The hyperfine ground state of an organic radical with 13 nuclei

A spin 1/2, S₁, has H = Σ A S₁·I (model values, MHz) with 1 × ¹³C (I = 1/2, A = 60), 3 × ¹H (I = 1/2, A = 20) and 9 × ²H (I = 1, A = 15). Bound the lowest energy E₀.

Bounds are rounded outwards (lower ones down, upper ones up), term by term in the sums for δ. Errors come from the printed bounds.

E₀ is at least the sum of the minima of H's parts, and for spins a ≤ b a dot product lies between −a(b+1) and ab. Nucleus by nucleus, E₀ ≥ −60×(1/2)×(1/2 + 1) − 3×20×(1/2)×(1/2 + 1) − 9×15×(1/2)×(1 + 1) = −225.

Call the groups' total spins S₂ to S₄. A star of bonds has no sign problem, so by Perron–Frobenius the ground state has each at its largest size, K = 1/2 for S₂, 3×1/2 = 3/2 for S₃ and 9×1 = 9 for S₄. Lieb–Mattis gives its total spin, S = |1/2 + 3/2 + 9 − 1/2| = 21/2. The collinear state gives E₀ ≤ −(1/2)×(60×1/2 + 20×3/2 + 15×9) = −97.5, and group by group E₀ ≥ −60×(1/2)×(1/2 + 1) − 20×(1/2)×(3/2 + 1) − 15×(1/2)×(9 + 1) = −145.

Slice the couplings into nested layers, each with one coupling to a sum of spins S(…):
  40 S₁·S₂ ≥ −40×(1/2)×(1/2 + 1) = −30
  5 S₁·S(2,3) ≥ −5×(1/2)×(2 + 1) = −7.5
  15 S₁·S(2,3,4) ≥ −15×(1/2)×(11 + 1) = −90
So E₀ ≥ −127.5.

For spin 1/2 and A > 0 the ground state has every group up and the central spin down, mixed with single flip-flops. Its energy is −ΣAK/2 − δ, where the secular equation reads δ = Σ A²K/(2ΣAK + 2δ − A). Here 2ΣAK = 390 and A²K = 60²×1/2 = 1800, 20²×3/2 = 600, 15²×9 = 2025. The right side falls with δ, so upper and lower bounds alternate, starting from half the largest A:
  δ ≤ 30 gives δ ≥ 1800/390 + 600/430 + 2025/435 ≥ 4.61 + 1.39 + 4.65 = 10.65
  δ ≥ 10.65 gives δ ≤ 1800/351.3 + 600/391.3 + 2025/396.3 ≤ 5.13 + 1.54 + 5.11 = 11.78
  δ ≤ 11.78 gives δ ≥ 1800/353.56 + 600/393.56 + 2025/398.56 ≥ 5.091 + 1.524 + 5.08 = 11.695
  δ ≥ 11.695 gives δ ≤ 1800/353.39 + 600/393.39 + 2025/398.39 ≤ 5.094 + 1.526 + 5.083 = 11.703
So E₀ ≥ −(390/4 + 11.703) = −109.203, and E₀ ≤ −109.195.

From above, couple spins of sizes a and b to c (a ⊗ b → c), step by step. In a coupled state Sᵢ acts as gᵢS(X) (projection theorem), with g = 1 at first. Joining X to Y adds the energy G times the product S(X)·S(Y), where G = Σ A gᵢgⱼ over the bonds between them:
  Align S(2,3,4) to 11: g = 1/22 for spin 1/2, 3/22 for spin 3/2 and 9/11 for spin 9.
  S₁ with S(2,3,4), 1/2 ⊗ 11 → 21/2: product (120.75 − 0.75 − 132)/2 = −6, G = 60×(1/22) + 20×(3/22) + 15×(9/11) = 195/11, energy −1170/11.
So E₀ ≤ −1170/11, with S = 21/2.

Diagonalizing 4 states certifies −109.2013 ≤ E₀ ≤ −109.2012 MHz. Measured from the upper end, and relative to the 11.7012 that it gains below the collinear state, the errors are 990% for nuclei, 306% for groups, 156% for layers, 0.015% for δ's lower bound on E₀ and 24% for the coupled state. At total Sᶻ = 21/2, ⟨Sᶻ⟩ ≈ −0.442 for S₁, 0.473 for S₂, 1.493 for S₃ and 8.976 for S₄.